The anatomy of a DQG certificate for oxalyl fluoride (C₂F₂O₂), (10e, 8o)

The model geometry is planar C2h, with these bond lengths in Å: C1–F1, C2–F2 1.34; C1–O1, C2–O2 1.18; C1–C2 1.53. Angles: F1–C1–C2 110°, O1–C1–C2 128°. Dihedral: F1–C1–C2–F2 180°. H is the Coulomb Hamiltonian of 10 electrons in the 8 natural orbitals of a ¹Ag CASSCF/def2-SVP solution, with 18 inner orbitals (9 ag, 9 bu) kept full. This finite model is defined by its integrals in double precision, and its lower bounds say nothing about the continuum.

Orbitals (C2h labels; main atomic weights):
1 (bg): nonbonding π; F 2p 95%
2 (au): π(C–F); F 2p 94%
3 (ag): σ(C1–C2); C 2p 60%, C 2s 34%
4 (au): π(C–O, C–C); O 2p 55%, C 2p 42%
5 (bg): π(C–O); O 2p 71%, C 2p 27%
6 (au): π*(C–O); C 2p 51%, O 2p 44%
7 (bg): π*(C–O, C–C); C 2p 66%, O 2p 28%
8 (bu): σ*(C1–C2); C 2s 48%, C 2p 41%

The determinant Φ with occupations |22222000⟩ lies at −423.9870 hartree. E is H's lowest singlet eigenvalue, in millihartree (mEh) from there, and −E will be called the correlation energy. Which spin and symmetry blocks of the D, Q and G conditions carry the lower bound, and which squares hold its slack?

Energy bounds are rounded outwards (lower ones down, upper ones up). The gaps and percentages that follow come from the printed numbers, except the channels' shares in Φ and Ψ, which are rounded to add up to 100%.

⟨H⟩ is linear in the one- and two-electron density matrices (the moments), so its minimum under conditions that every state obeys is a lower bound, here certified in interval arithmetic. The minimizing moments are called the optimum. With annihilators a, occupations n = a†a and their total N, ⟨B†B⟩ ≥ 0 for any linear combination B of monomials aa (D), a†a† (Q) or a†a (G). For aaa (T1) or a†aa (T2), the three-electron terms cancel in ⟨B†B + BB†⟩ ≥ 0. T2′ is ⟨B†B + CC†⟩ ≥ 0, where C is of type a†aa and B adds single annihilators to it. The moments are spin-invariant, and obey the sum rules ⟨X(N − 10)⟩ = ⟨XS_z⟩ = 0 for X = 1 or a†a. So the 10 electrons form 15 singlet and 30 triplet pairs, and the 6 holes 6 and 9. The singlet operators are P(p,q) = (a_p↑a_q↓ + a_q↑a_p↓)/√2, P(p,p) = a_p↑a_p↓ and C(p,q) = (a†_p↑a_q↑ + a†_p↓a_q↓)/√2, and the triplets are represented by R(p,q) = a_p↑a_q↑ and M(p,q) = a†_p↑a_q↓. Each condition thus splits into a singlet and a triplet channel, which are matrices with a row for each operator.

Full CI (320 ¹Ag functions) gives a state Ψ with the leading weights |22222000⟩ 0.917, |22211110⟩ 0.032, |22220200⟩ 0.018, |22202200⟩ 0.011, |22022002⟩ 0.0074, |22220020⟩ 0.0050 and occupations 2.000, 1.999, 1.980, 1.933, 1.918, 0.094, 0.057, 0.019. Ψ proves E ≤ −92.5101 and is numerically exact, so a lower bound's gap to that is its own slack. DQG gives E ≥ −98.75 in 0.1 s, a gap of 6.2399 mEh, or 6.7% of the correlation energy.

The multipliers found write H − L = Σ w B†B, with L the bound and w ≥ 0 in mEh, up to the sum rules and the spin average. So in Φ the squares add up to −L = 98.75 mEh. These are the largest, with the leading terms of each normalized B (all such details are uncertified).
block | terms of B that annihilate Φ | its other terms | w | ⟨B†B⟩ in Φ | product
G singlet Bu | 0.54 C(3,8) + 0.41 C(5,6) + 0.38 C(6,7) + … | −0.09 C(7,4) + 0.08 C(6,5) + 0.07 C(8,3) + … | 761 | 0.019 | 14.5
G singlet Ag | 0.46 C(8,8) + 0.45 C(4,6) − 0.42 C(5,7) + … | 0.43 C(3,3) − 0.19 C(5,5) − 0.15 C(4,4) + 0.10 C(6,4) − 0.09 C(7,5) + … | 786 | 0.017 | 13.4
G triplet Bu | 0.76 M(3,8) − 0.31 M(4,7) + 0.31 M(5,6) + … | −0.10 M(6,5) − 0.09 M(8,3) + 0.07 M(7,4) + … | 519 | 0.024 | 12.5
G triplet Bu | 0.53 M(4,7) − 0.46 M(2,7) − 0.45 M(5,6) + … | 0.12 M(6,5) − 0.08 M(7,4) + … | 567 | 0.019 | 10.8
That is 52% of the sum.

In Ψ they add up to the gap, and the bound would be exact if every B annihilated Ψ. These are the largest there.
block | terms of B that annihilate Φ | its other terms | w | ⟨B†B⟩ in Ψ | product
G singlet Bg | 0.53 C(3,5) − 0.50 C(6,8) − 0.42 C(1,3) + … | none above 0.01 | 167 | 0.0041 | 0.685
G singlet Bu | 0.72 C(3,8) − 0.38 C(6,7) + 0.31 C(4,5) + … | 0.07 C(8,3) − 0.03 C(7,4) − 0.02 C(6,5) − 0.01 C(7,2) | 1251 | 0.00047 | 0.588
G singlet Au | 0.73 C(2,3) − 0.44 C(7,8) + 0.27 C(4,3) + … | 0.02 C(6,3) | 277 | 0.0021 | 0.582
G singlet Au | 0.55 C(3,6) + 0.50 C(1,8) + 0.43 C(3,4) + … | 0.05 C(6,3) + 0.01 C(8,5) | 168 | 0.0024 | 0.403
That is 36% of the sum.

Each channel's share of those two sums, over all its squares before rounding, and the bound without it:
channel | rows | in Φ | in Ψ | E ≥ without it | factor on the gap
D singlet | 36 | 6% | 6% | −100.82 | ×1.33
D triplet | 28 | < 1% | 5% | −99.00 | ×1.04
Q singlet | 36 | 12% | 8% | −104.80 | ×1.97
Q triplet | 28 | < 1% | 3% | −98.98 | ×1.04
G singlet | 64 | 41% | 60% | −255.7 | ×26.2
G triplet | 64 | 41% | 18% | −105.68 | ×2.11

Without the G singlet, the optimum violates G, for example on orbitals 3 [σ(C1–C2)], 4 [π(C–O, C–C)], 5 [π(C–O)], 6 [π*(C–O)], 7 [π*(C–O, C–C)] and 8 [σ*(C1–C2)]. Take B₁ = a†₇↑a₆↑, B₂ = a†₄↓a₅↓ and B₃ = a†₃↑a₈↑.
rounded mean of | Ψ | optimum
B₁†B₁ = n₆↑(1−n₇↑) = n₆↑ − n₆↑n₇↑ | 0.046 | 0.239
B₂†B₂ = (1−n₄↓)n₅↓ = n₅↓ − n₄↓n₅↓ | 0.032 | 0.120
B₃†B₃ = (1−n₃↑)n₈↑ = n₈↑ − n₃↑n₈↑ | 0.009 | 0.101
B₁†B₂ = a†₆↑a₇↑a†₄↓a₅↓ = a†₄↓a†₆↑a₇↑a₅↓ | 0.019 | 0.187
B₁†B₃ = a†₆↑a₇↑a†₃↑a₈↑ = −a†₃↑a†₆↑a₈↑a₇↑ | 0.001 | 0.162
B₂†B₃ = a†₅↓a₄↓a†₃↑a₈↑ = −a†₃↑a†₅↓a₈↑a₄↓ | 0.001 | −0.116
For B = B₁ − B₂ − B₃, the last column gives ⟨B†B⟩ = 0.239 + 0.120 + 0.101 − 2×0.187 − 2×0.162 − 2×0.116 = −0.470, against 0.049 in Ψ.

Without the G triplet, the optimum violates G, for example on orbitals 3 [σ(C1–C2)], 5 [π(C–O)], 6 [π*(C–O)] and 8 [σ*(C1–C2)]. Take B₁ = a†₈↑a₃↓, B₂ = a†₆↑a₅↓ and B₃ = a†₃↑a₈↓.
rounded mean of | Ψ | optimum
B₁†B₁ = n₃↓(1−n₈↑) = n₃↓ − n₃↓n₈↑ | 0.989 | 0.984
B₂†B₂ = n₅↓(1−n₆↑) = n₅↓ − n₅↓n₆↑ | 0.940 | 0.944
B₃†B₃ = (1−n₃↑)n₈↓ = n₈↓ − n₃↑n₈↓ | 0.009 | 0.012
B₁†B₂ = a†₃↓a₈↑a†₆↑a₅↓ = −a†₃↓a†₆↑a₈↑a₅↓ | 0.006 | 0.000
B₁†B₃ = a†₃↓a₈↑a†₃↑a₈↓ = −a†₃↑a†₃↓a₈↓a₈↑ | 0.089 | 0.116
B₂†B₃ = a†₅↓a₆↑a†₃↑a₈↓ = −a†₃↑a†₅↓a₈↓a₆↑ | 0.019 | 0.065
For B = B₁ + B₂ − 9B₃, the last column gives ⟨B†B⟩ = 0.984 + 0.944 + 81×0.012 + 2×0.000 − 18×0.116 − 18×0.065 = −0.358, against 0.726 in Ψ.

Without the Q singlet, the optimum violates Q, for example on orbitals 3 [σ(C1–C2)], 5 [π(C–O)] and 6 [π*(C–O)]. Take B₁ = a†₆↑a†₆↓, B₂ = a†₅↑a†₅↓ and B₃ = a†₃↑a†₃↓.
rounded mean of | Ψ | optimum
B₁†B₁ = (1−n₆↑)(1−n₆↓) = 1 − n₆↑ − n₆↓ + n₆↑n₆↓ | 0.936 | 0.927
B₂†B₂ = (1−n₅↑)(1−n₅↓) = 1 − n₅↑ − n₅↓ + n₅↑n₅↓ | 0.024 | 0.025
B₃†B₃ = (1−n₃↑)(1−n₃↓) = 1 − n₃↑ − n₃↓ + n₃↑n₃↓ | 0.008 | 0.011
B₁†B₂ = a₆↓a₆↑a†₅↑a†₅↓ = a†₅↑a†₅↓a₆↓a₆↑ | −0.131 | −0.146
B₁†B₃ = a₆↓a₆↑a†₃↑a†₃↓ = a†₃↑a†₃↓a₆↓a₆↑ | −0.018 | −0.086
B₂†B₃ = a₅↓a₅↑a†₃↑a†₃↓ = a†₃↑a†₃↓a₅↓a₅↑ | 0.003 | −0.003
For B = B₁ + 3B₂ + 3B₃, the last column gives ⟨B†B⟩ = 0.927 + 9×0.025 + 9×0.011 − 6×0.146 − 6×0.086 − 18×0.003 = −0.195, against 0.384 in Ψ.

Without the D singlet, the optimum violates D, for example on orbitals 3 [σ(C1–C2)], 6 [π*(C–O)] and 8 [σ*(C1–C2)]. Take B₁ = a₃↓a₃↑, B₂ = a₆↓a₆↑ and B₃ = a₈↓a₈↑.
rounded mean of | Ψ | optimum
B₁†B₁ = n₃↑n₃↓ | 0.988 | 0.986
B₂†B₂ = n₆↑n₆↓ | 0.030 | 0.031
B₃†B₃ = n₈↑n₈↓ | 0.008 | 0.010
B₁†B₂ = a†₃↑a†₃↓a₆↓a₆↑ | −0.018 | −0.044
B₁†B₃ = a†₃↑a†₃↓a₈↓a₈↑ | −0.089 | −0.099
B₂†B₃ = a†₆↑a†₆↓a₈↓a₈↑ | 0.002 | −0.016
For B = B₁ + 3B₂ + 6B₃, the last column gives ⟨B†B⟩ = 0.986 + 9×0.031 + 36×0.010 − 6×0.044 − 12×0.099 − 36×0.016 = −0.403, against 0.442 in Ψ.

Without the D triplet, the optimum violates D, for example on orbitals 3 [σ(C1–C2)] and 8 [σ*(C1–C2)]. For B = a₈↑a₃↑, B†B = n₃↑n₈↑ has the mean 0.0006 in Ψ, but −0.0006 in that optimum.

Dropping a single symmetry block of G gives these lower bounds, and factors on the gap.
symmetry | rows | singlet | triplet
Ag | 20 | −112.45 (×3.20) | −99.84 (×1.17)
Bg | 12 | −100.41 (×1.27) | −98.75 (×1.00)
Au | 12 | −100.90 (×1.34) | −98.75 (×1.00)
Bu | 20 | −250.0 (×25.2) | −105.10 (×2.02)

Adding three-index channels to DQG, one at a time:
added | rows | E ≥ | gap closed | seconds
T1 doublet | 168 | −93.694 | 81% | 0.2
T1 quartet | 56 | −98.23 | 8.3% | 0.1
T2′ doublet | 520 | −92.6123 | 98% | 1.0
T2′ quartet | 224 | −94.141 | 74% | 0.2
all four | 968 | −92.6121 | 98% | 1.3